Using the spin of an open shell in a 2-RDM bound: 7 electrons in 6 orbitals of the radical cation of hydroxyacetone

C₃H₆O₂⁺, the radical cation of hydroxyacetone (SMILES CC(=O)CO, with its heavy atoms numbered from the left). Bond lengths in Å: C2–O3 1.17; C2–C4 1.68. We keep 7 electrons in 6 localized ROHF/6-31G orbitals of the doublet, and freeze the other 32. Filled in the mean field: 1 = σ(O3–C2–C4), 2 = π(C2–O3), 3 = p(O5). Half filled: 4 = p(O3). Empty: 5 = π*(C2–O3), 6 = σ*(C2–C4).

H = Σ h_pq E_pq + ½ Σ (pq|rs)(E_pq E_rs − δ_qr E_ps), where E_pq = a_p†a_q + b_p†b_q, and a and b annihilate up and down electrons. Our bounds are for this finite model, defined by these rounded integrals, with h_pq = h_qp, (pq|rs) = (qp|rs) = (rs|pq) and all others zero. Repulsion integrals under 8 were replaced by their mean field. All energies are in millihartree.
h11 = −3276, h22 = −3308, h33 = −2649, h44 = −3074, h55 = −2697, h66 = −2338, h13 = 15, h14 = −212, h16 = −112, h23 = −8, h25 = 163, h34 = −103, h35 = 9, h36 = 14, h46 = 122, h56 = 3
(11|11) = 573, (11|22) = 408, (11|33) = 271, (11|44) = 419, (11|55) = 476, (11|66) = 528, (22|22) = 662, (22|33) = 204, (22|44) = 562, (22|55) = 499, (22|66) = 324, (33|33) = 726, (33|44) = 234, (33|55) = 213, (33|66) = 329, (44|44) = 589, (44|55) = 434, (44|66) = 349, (55|55) = 570, (55|66) = 418, (66|66) = 576
(12|12) = 14, (14|14) = 104, (15|15) = 30, (16|16) = 119, (24|24) = 24, (25|25) = 130, (34|34) = 19, (36|36) = 28, (45|45) = 11, (46|46) = 51, (56|56) = 22
(11|14) = −60, (11|16) = 62, (11|25) = 41, (11|34) = 22, (11|36) = 39, (11|46) = −17, (22|13) = 26, (22|14) = 115, (22|16) = 47, (22|25) = −129, (22|34) = 48, (22|46) = −85, (33|13) = −11, (33|14) = −31, (33|16) = −40, (33|34) = −72, (33|35) = −9, (33|36) = −79, (33|46) = 49, (44|13) = 21, (44|14) = 113, (44|16) = 14, (44|25) = −110, (44|34) = 50, (44|46) = −74, (55|13) = 19, (55|16) = 106, (55|25) = 36, (55|34) = 27, (55|36) = 24, (55|46) = −63, (66|13) = −14, (66|14) = −95, (66|25) = 58, (66|34) = 10, (66|36) = 44, (66|46) = 35
(12|15) = 12, (12|24) = 11, (12|45) = −10, (12|56) = 13, (13|14) = 15, (13|16) = 19, (13|46) = −16, (14|25) = −80, (14|34) = 18, (14|36) = −17, (14|46) = −45, (15|24) = −8, (15|26) = 12, (15|56) = 23, (16|25) = 42, (16|46) = −56, (24|45) = −12, (25|34) = −17, (25|36) = 12, (25|46) = 21, (26|56) = 9, (34|36) = 16, (34|46) = −12, (45|56) = −8

How cheaply can we narrow the window on the energy E of the lowest doublet, and how much comes from its spin alone? The variational 2-RDM (two-electron reduced density matrix) lower bound, or bootstrap, is a semidefinite program. Its unknowns are the one- and two-body moments (expectation values), and it minimizes ⟨H⟩ under conditions that the true state meets. The moments that it finds, the minimizer, need not be those of any state. They can be taken real, and averaged over spin rotations. For an open shell, averaging over rotations makes the program smaller but the bound weaker. We start with the sum rules ⟨N⟩ = 7, ⟨E_pq N⟩ = 7⟨E_pq⟩ and ⟨S²⟩ = ¾, and with ⟨O†O⟩ ≥ 0 for every O that removes two electrons (the P condition), adds two (Q) or moves one (G). Our plan from the start is to take the state with Sz = S in place of the average over rotations. In the first step we compare that with some cheap conditions, and then we set a target for the gap. At each later step we try further conditions, going on to larger ones, up to a limit, if none gains much. We shortlist them by their results, and from that list keep the cheapest that meets the target, or else the cheapest that gains at least three quarters as much as the best.

For orbital 1, say, α1 = a1†a1, β1 = b1†b1, α1′ = 1 − α1, n1 = E11, m1 = 2 − n1, S1 is its spin, and d1 projects on double occupation. A configuration lists the number of electrons in each orbital. The upper bound comes from a trial state, here the lowest doublet eigenvector, at −13847.52. Its main configurations, with their weights rounded down, are 222100 91.5%, 112210 1.9%, 202120 1.2%, 122200 1.1%, 212110 0.89%, 221200 0.67%. Numbers are computed in floating point unless they are called proved. Proved bounds are rounded outwards. Unproved energies and gains can be off by 1 in their last digit, as we round them so that they add up. Working uses the printed numbers, an expectation value given without working uses the unrounded moments, and a 0 may be a small number rounded.

Step 1. P, Q and G give −13861.49, which leaves a gap of 13.97. We show a few of the moments, rounded, in units of 10⁻⁴. We mostly pick ones that differ a lot from the trial state's, or that a test below depends on.
moment | meaning | trial state | minimizer
d6 | σ*(C2–C4) doubly occupied | 66 | 152
n5 | electrons in π*(C2–O3) | 634 | 859
m1n6 | holes in σ(O3–C2–C4) times electrons in σ*(C2–C4) | 333 | 635
S1·S4 | spin correlation of σ(O3–C2–C4) and p(O3) | −46 | −99
S1·S5 | spin correlation of σ(O3–C2–C4) and π*(C2–O3) | 24 | 72
S2·S4 | spin correlation of π(C2–O3) and p(O3) | 23 | 112
E61² | a pair from σ(O3–C2–C4) to σ*(C2–C4) | −1356 | −1863
Against the trial state, the minimizer changes the terms of H that move no electrons by +20.8. Among the others, it saves most on moving a pair from σ(O3–C2–C4) to σ*(C2–C4) (−6.0), then an electron from σ(O3–C2–C4) to σ*(C2–C4) (−4.4), then an electron from π(C2–O3) to π*(C2–O3) (−4.3).

In this step we search separately for inequalities that involve the total spin, and reserve up to two numbered tests for them, even if other kinds of test promise more. To find the other numbered tests, we scan thousands of simple inequalities and equations at the minimizer, and pick a few that it breaks, favouring short ones with a large estimated gain.

(1) Let T = S2 + S5, the spin of π(C2–O3) and π*(C2–O3), and R = S − T. They must couple to spin ½, so T·S = ½(S² + T² − R²) is 0 if T² = 0, and otherwise has these ranges: T² = ¾, −¼ to ¾; T² = 2, −½ to 1. So T² − T·S ≥ 0.
⟨T·R⟩ = ⟨S1·S2 + S2·S3 + S2·S4 + S2·S6 + S1·S5 + S3·S5 + S4·S5 + S5·S6⟩ = −90 + 12 + 112 + 6 + 72 + 15 + (−28) + (−7) = 92
With T·S = T² + T·R, ⟨T² − T·S⟩ = ⟨−T·R⟩ = −92, which is impossible. The trial state gives 28.6. Mixing in 92/120.6 ≈ 76% of the trial state would repair it, so alone it can close at most that much of the gap.

(2) X = α4 + α6 − α1′ takes integer values, so X(X − 1) ≥ 0.
⟨½X(X − 1)⟩ = ⟨α1′ − α1′α4 − α1′α6 + α4α6⟩ = 302 − 271 − 162 + 86 = −45, which is impossible. The trial state gives 9.8.

Erdahl's T2 condition is ⟨O†O + OO†⟩ ≥ 0 for any sum O of products of a creator followed by two annihilators. The three-body terms cancel.
(3) This tests the amplitude for moving an electron from σ(O3–C2–C4) to σ*(C2–C4) with the T2 operators u = b6†a1a6, v = b4†a4a6 and w = b6†a1a4, writing (u,v) for ⟨u†v + vu†⟩.
(u,u) = ⟨α1α6β6′ + α1′α6′β6⟩ = ⟨α6 − α1′α6 + α1′β6 − α6β6⟩ = 188 − 162 + 156 − 152 = 30
(v,v) = ⟨α4β4′α6 + α4′β4α6′⟩ = ⟨β4 − α4β4 + α4α6 − β4α6⟩ = 5208 − 449 + 86 − 126 = 4719
(w,w) = ⟨α1α4β6′ + α1′α4′β6⟩ = ⟨α4 − α1′α4 + α1′β6 − α4β6⟩ = 5208 − 271 + 156 − 126 = 4967
(u,v) = ⟨−a4†b6†b4a1⟩ = −451
(u,w) = ⟨a6†a4 − a6†a4α1′ − a6†a4β6⟩ = 348 − 17 − 7 = 324
(v,w) = ⟨a6†b6†b4a1⟩ = 229
For O = 13u + v − w, (O,O) = 169(30) + 4719 + 4967 + 26(−451) − 26(324) − 2(229) = −5852, which is impossible. The trial state gives 5705.

T1 is like T2, but for products of three annihilators. Braces limit O to some orbitals. Three sets in braces give the orbitals for each of O's three factors. Doublet or quartet limits O to that spin. We can ask that a few orbitals have a positive reduced density matrix, with only the electron numbers and spins that the other orbitals can complete. Its higher moments are new unknowns, shared with any other condition on those orbitals.
A condition's cost is its number of Lagrange multipliers: one for an equation or inequality, and r(r + 1)/2 for each spin block with r rows, which makes 2034 for P, Q and G. Its least eigenvalue is that of its matrix at the current minimizer, in the moments' units, with a row for each distinct product of operators. Its gain is the rise in the bound when we add it and solve again. A density matrix has a row for each allowed state. Higher moments are chosen to make the least eigenvalue as large as possible, even where kept conditions share them.
Instead of averaging over rotations, we can take the member |ψ⟩ of the multiplet with Sz = S. Its up and down moments are then separate unknowns, the sum rules say that N↑ − 4, N↓ − 3 and S₊ = Σ a_p†b_p annihilate it, and each block has one change in Sz instead of one spin.
To search for good orbitals for a type of condition, we estimate the gains of many choices, solve with up to three of the most promising, and list the best. Other candidates may just take the orbitals of a numbered test. In all we solve with 17 conditions, and list 9.
condition | cost | least eigenvalue | gain
(1) alone | 1 | – | 0.56
(1) for every choice of orbitals | 15 | – | 0.56
(2) for every choice of orbitals | 20 | – | 0.91
density matrix of {1,4,6} | 104 | −5.1 | 3.05
(3) for every choice of orbitals | 120 | – | 0.52
quartet T2 on {1,2,5,6}†{1,4,6}{2,4,6} | 300 | −68 | 2.07
T1 on {5,6}{1,2,4,5}{1,2,4,6} | 573 | −91 | 4.61
T1 on {1,2,4,5,6} | 875 | −93 | 5.93
P, Q and G for Sz = S | 5772 | – | 8.34
Taking Sz = S gains most in this table, but we put a low cap on the others' cost. Adding all of T1 instead would gain 8.14 at a cost of 2695. As planned, we take Sz = S from now on, and the gap falls to 5.63. We set a target of 0.5.

Step 2.
moment | meaning | trial state | minimizer
n5 | electrons in π*(C2–O3) | 634 | 765
m1n6 | holes in σ(O3–C2–C4) times electrons in σ*(C2–C4) | 333 | 438
α3 − β3 | spin density of p(O5) | 118 | 183
α4 − β4 | spin density of p(O3) | 9410 | 9326
E52² | a pair from π(C2–O3) to π*(C2–O3) | −2251 | −2494

The negative eigenvalues of the whole T1 matrix, over spin orbitals, add up to −1068 in those units, with most weight on products of the orbitals 156 (12%), 245 (8%), 125 (7%) and 146 (7%). Those of T2 add up to −5351, led by 2†16 (4%), 5†25 (3%), 5†16 (3%) and 4†16 (3%).

(4) In a doublet, the spins of σ(O3–C2–C4) and p(O5) are correlated equally along every axis, since S1·S3 − 3 S1z S3z has spin 2, which can't couple ½ to ½.
⟨S1·S3 − 3 S1z S3z⟩ = ⟨−½ α1′α3′ + ½ β1′α3′ + ½ α1′β3′ − a1†b3†b1a3 − ½ β1′β3′⟩ = −½(4) + ½(4) + ½(26) − (−1) − ½(46) = −9, which is impossible.

(5) X = β4 + β6 − β1′ takes integer values, so X(X − 1) ≥ 0.
⟨½X(X − 1)⟩ = ⟨β1′ − β1′β4 − β1′β6 + β4β6⟩ = 447 − 393 − 105 + 34 = −17, which is impossible. The trial state gives 7.4. So alone it can close at most 17/24.4 ≈ 70% of the gap.

Spin-resolved P, Q and G count only the part of O|ψ⟩ whose spin equals its Sz = M ≥ 0. With O′ = [S₊, O] and O″ = [S₊, O′], its squared norm is ⟨O†O⟩ − ⟨O′†O′⟩/(2M + 2) + ⟨O″†O″⟩/(2(2M + 2)(2M + 3)). The quadrupole sum rules say that all two-body operators of spin 2 have zero expectation in a doublet.
We solve with 13 conditions, and list 10.
condition | cost | least eigenvalue | gain
(5) alone | 1 | – | 0.06
(5) for every choice of orbitals | 20 | – | 0.07
T2 on {1,4} | 116 | −5.1 | 0.00
quadrupole sum rules | 120 | – | 0.35
T2 on {1,3,4,6}†{2,5}{2,5} | 440 | −53 | 0.76
T1 on {1,2,5,6} | 620 | −34 | 0.69
spin-resolved Q | 786 | −15 | 0.22
spin-resolved P | 786 | −19 | 0.18
density matrices of {1,2,5}, {1,4,6}, {1,5,6} and {2,5,6} | 872 | – | 1.60
spin-resolved G | 3294 | −36 | 0.96
We keep the density matrices of {1,2,5}, {1,4,6}, {1,5,6} and {2,5,6}, and the gap falls to 4.03.

Step 3. The unit is now 10⁻⁵.
moment | meaning | trial state | minimizer
n5 | electrons in π*(C2–O3) | 6344 | 7533
α3 − β3 | spin density of p(O5) | 1182 | 1609
α4 − β4 | spin density of p(O3) | 94103 | 93282
E52 | an electron from π(C2–O3) to π*(C2–O3) | 12715 | 13070
E52m2 | an electron from π(C2–O3) to π*(C2–O3), times holes in π(C2–O3) | −2080 | −2601

The negative eigenvalues of T1 add up to −5689, led by 156 (12%), 245 (11%), 246 (7%) and 136 (7%). Those of T2 add up to −27787, led by 2†25 (4%), 5†25 (4%), 2†16 (3%) and 1†24 (3%).

(6) In a doublet, the spins of p(O5) and p(O3) are correlated equally along every axis, since S3·S4 − 3 S3z S4z has spin 2, which can't couple ½ to ½.
⟨S3·S4 − 3 S3z S4z⟩ = ⟨½ α3′α4 − ½ β3′α4 − ½ α3′β4 − a3†b4†b3a4 + ½ β3′β4⟩ = ½(100) − ½(1552) − ½(67) − 77 + ½(1584) = −44.5, which is impossible.

(7) This tests the amplitude for moving an electron from π(C2–O3) to π*(C2–O3) with the T1 operators u = a2b2b4, v = b2b4a5, w = a2b4b5 and x = b1a2b2.
(u,u) = ⟨α2β2β4 + α2′β2′β4′⟩ = ⟨β4 + α2′β2′ − α2′β4 − β2′β4⟩ = 3745
(v,v) = ⟨β2β4α5 + β2′β4′α5′⟩ = ⟨β2′ − β2′β4 − β2′α5 + β4α5⟩ = 2163
(w,w) = ⟨α2β4β5 + α2′β4′β5′⟩ = ⟨α2′ − α2′β4 − α2′β5 + β4β5⟩ = 1418
(x,x) = ⟨β1α2β2 + β1′α2′β2′⟩ = ⟨1 − β1′ − α2′ − β2′ + β1′α2′ + β1′β2′ + α2′β2′⟩ = 92625
(u,v) = ⟨−a5†a2β2′ + a5†a2β4⟩ = 2982
(u,w) = ⟨b5†b2α2′ − b5†b2β4⟩ = −2333
(u,x) = ⟨b4†b1 − b4†b1α2′ − b4†b1β2′⟩ = 10068
(v,w) = ⟨−a2†b5†b2a5⟩ = −1721
(v,x) = ⟨a5†b4†b1a2⟩ = 10327
(w,x) = ⟨−b4†b5†b2b1⟩ = −9162
For O = 13u − 13v + 10w + x, (O,O) = 169(3745) + 169(2163) + 100(1418) + 92625 − 338(2982) + 260(−2333) + 26(10068) − 260(−1721) − 26(10327) + 20(−9162) = −124133, which is impossible. The trial state gives 137013. So alone it can close at most 124133/261146 ≈ 48% of the gap.

We solve with 19 conditions, and list 12. From a long list like this one we also drop some at random, but never the best of all.
condition | cost | least eigenvalue | gain
(7) alone | 1 | – | 0.14
T2 on {1,2} | 116 | 1425 | 0.00
quadrupole sum rules | 120 | – | 0.21
T1 on {1,3,4,6} | 620 | −199 | 0.60
T1 on {1,2,4,5} | 620 | −392 | 0.33
density matrices of {1,2,6}, {1,3,4} and {2,4,5} | 654 | – | 0.47
spin-resolved P | 786 | −98 | 0.07
spin-resolved Q | 786 | −150 | 0.14
T2 on {2,4,5} | 1422 | −213 | 0.07
T2 on {2,5}†{2,5}{1,3,4,6} | 2624 | −517 | 0.65
T1 on {1,2,4,5,6} | 2660 | −571 | 1.25
spin-resolved G | 3294 | −136 | 0.42
We keep T1 on {1,2,4,5,6}, and the gap falls to 2.78.

Step 4. The unit is now 10⁻⁴.
moment | meaning | trial state | minimizer
m3 | holes in p(O5) | 138 | 190
n5 | electrons in π*(C2–O3) | 634 | 717
α3 − β3 | spin density of p(O5) | 118 | 154
α4 − β4 | spin density of p(O3) | 9410 | 9323
E52 | an electron from π(C2–O3) to π*(C2–O3) | 1272 | 1311
Against the trial state, the minimizer changes the terms of H that move no electrons by +7.68. Among the others, it saves most on moving an electron from π(C2–O3) to π*(C2–O3) (−1.91), then two electrons from σ(O3–C2–C4) and π(C2–O3) to p(O3) and π*(C2–O3) (−1.69), then a pair from π(C2–O3) to π*(C2–O3) (−1.40).

The negative eigenvalues of T1 add up to −229, led by 136 (11%), 146 (8%), 356 (7%) and 156 (7%). Those of T2 add up to −1213, led by 6†16 (3%), 1†36 (3%), 2†25 (3%) and 5†25 (3%).

(8) In a doublet, the spins of p(O3) and σ*(C2–C4) are correlated equally along every axis, since 3 S4z S6z − S4·S6 has spin 2, which can't couple ½ to ½.
⟨3 S4z S6z − S4·S6⟩ = ⟨½ α4α6 − ½ β4α6 − ½ α4β6 + a4†b6†b4a6 + ½ β4β6⟩ = ½(99) − ½(80) − ½(83) + 20 + ½(17) = −3.5, which is impossible.

T2′ extends T2 by letting each of its two squares add its own single annihilators, on any of the same orbitals, to O.
We solve with 19 conditions, and list 12.
condition | cost | least eigenvalue | gain
quadrupole sum rules | 120 | – | 0.20
density matrix of {1,3,4} | 218 | – | 0.10
T1 on {1,3,4,6} | 620 | −17 | 0.44
spin-resolved P | 786 | −4.2 | 0.03
spin-resolved Q | 786 | −6.9 | 0.07
T2 on {1,3,4} | 1422 | −2.0 | 0.00
T2 on {2,5}†{2,5}{1,3,4,6} | 2624 | −13 | 0.09
T1 on {1,3,4,5,6} | 2660 | −17 | 0.55
spin-resolved G | 3294 | −7.4 | 0.25
T2 on {1,3,4,6} | 8432 | −15 | 0.35
all of T1 | 8610 | −19 | 1.13
T2′ on {1,3,4,5,6}†{2,5}{1,3,5,6} | 16266 | −14 | 0.42
The last addition has cut the gain of T2 on {2,5}†{2,5}{1,3,4,6} from 0.65 to 0.09. We keep all of T1, and the gap falls to 1.65.

Step 5.
moment | meaning | trial state | minimizer
m2 | holes in π(C2–O3) | 624 | 671
n5 | electrons in π*(C2–O3) | 634 | 684
α1 − β1 | spin density of σ(O3–C2–C4) | 358 | 377
α4 − β4 | spin density of p(O3) | 9410 | 9355
E52 | an electron from π(C2–O3) to π*(C2–O3) | 1272 | 1305

The whole T1 matrix has hardly any negative part. The negative eigenvalues of T2 add up to −308, led by 5†25 (6%), 2†25 (5%), 6†16 (4%) and 4†16 (3%).

(9) In a doublet, the spins of π(C2–O3) and σ*(C2–C4) are correlated equally along every axis, since S2·S6 − 3 S2z S6z has spin 2, which can't couple ½ to ½.
⟨S2·S6 − 3 S2z S6z⟩ = ⟨½ α2′α6 − ½ β2′α6 − ½ α2′β6 − a2†b6†b2a6 + ½ β2′β6⟩ = ½(12) − ½(27) − ½(12) − (−6) + ½(9) = −3, which is impossible.

condition | cost | least eigenvalue | gain
quadrupole sum rules | 120 | – | 0.11
spin-resolved Q | 786 | −1.6 | 0.02
spin-resolved P | 786 | −0.17 | 0.00
density matrices of {1,2,3}, {1,2,4}, {1,2,6} and {1,3,4} | 872 | – | 0.01
T1 on {1,3,4,5,6} | 2660 | 0.07 | 0.00
spin-resolved G | 3294 | −2.7 | 0.11
T2 on {1,2,4,5,6}†{2,5}{1,2,4,5,6} | 14600 | −9.9 | 0.24
T2 on {1,2,3,4,5,6}†{1,2,5}{1,2,3,4,5} | 35550 | −10 | 0.32
We keep T2 on {1,2,4,5,6}†{2,5}{1,2,4,5,6}, and the gap falls to 1.41.

Step 6.
moment | meaning | trial state | minimizer
m2 | holes in π(C2–O3) | 624 | 663
n5 | electrons in π*(C2–O3) | 634 | 677
α2 − β2 | spin density of π(C2–O3) | 24 | 39
α4 − β4 | spin density of p(O3) | 9410 | 9370
E41E52 | electrons from σ(O3–C2–C4) to p(O3) and from π(C2–O3) to π*(C2–O3) | 1898 | 1977

The negative eigenvalues of T2 add up to −272, led by 5†25 (5%), 2†25 (4%), 6†16 (3%) and 2†35 (3%).

condition | cost | least eigenvalue | gain
quadrupole sum rules | 120 | – | 0.07
spin-resolved P | 786 | −0.11 | 0.00
spin-resolved Q | 786 | −1.4 | 0.02
density matrices of {1,2,3}, {1,2,4}, {1,2,6} and {1,3,4} | 872 | – | 0.01
spin-resolved G | 3294 | −3.3 | 0.11
T2 on {1,3,4,6} | 8432 | −2.3 | 0.02
T2 on {1,2,3,4,5,6}†{1,2,5}{1,2,3,4,5} | 35550 | −6.4 | 0.18
We keep T2 on {1,2,3,4,5,6}†{1,2,5}{1,2,3,4,5}, and the gap falls to 1.23.

We stop here, at our limit of six steps.

The bound falls short of the target. All three spin-resolved conditions and the quadrupole sum rules, in place of our additions, would leave 4.10. Leaving out each addition in turn would lose 0.00, 0.00, 0.76, 0.10 and 0.18. For comparison, P, Q and G for Sz = S would leave 1.68 with all of T1 at a cost of 8610, or 0.14 with all of T2′ at a cost of 109632.

For the conditions that we kept, the Lagrange multipliers write H as a constant plus terms with nonnegative expectation values (a sum-of-squares certificate, too long to print). Rounding them and the trial state, checking in exact arithmetic and rounding the result outwards proves −13848.75 ≤ E ≤ −13847.52.
Evaluating the certificate in the trial state shows where the remaining gap is, rounded so as to add up: 0.06 in Q, 0.58 in G, 0.01 in the density matrices of {1,2,5}, {1,4,6}, {1,5,6} and {2,5,6}, 0.21 in all of T1, 0.18 in T2 on {1,2,4,5,6}†{2,5}{1,2,4,5,6} and 0.19 in T2 on {1,2,3,4,5,6}†{1,2,5}{1,2,3,4,5}. The other conditions have under 0.01 each.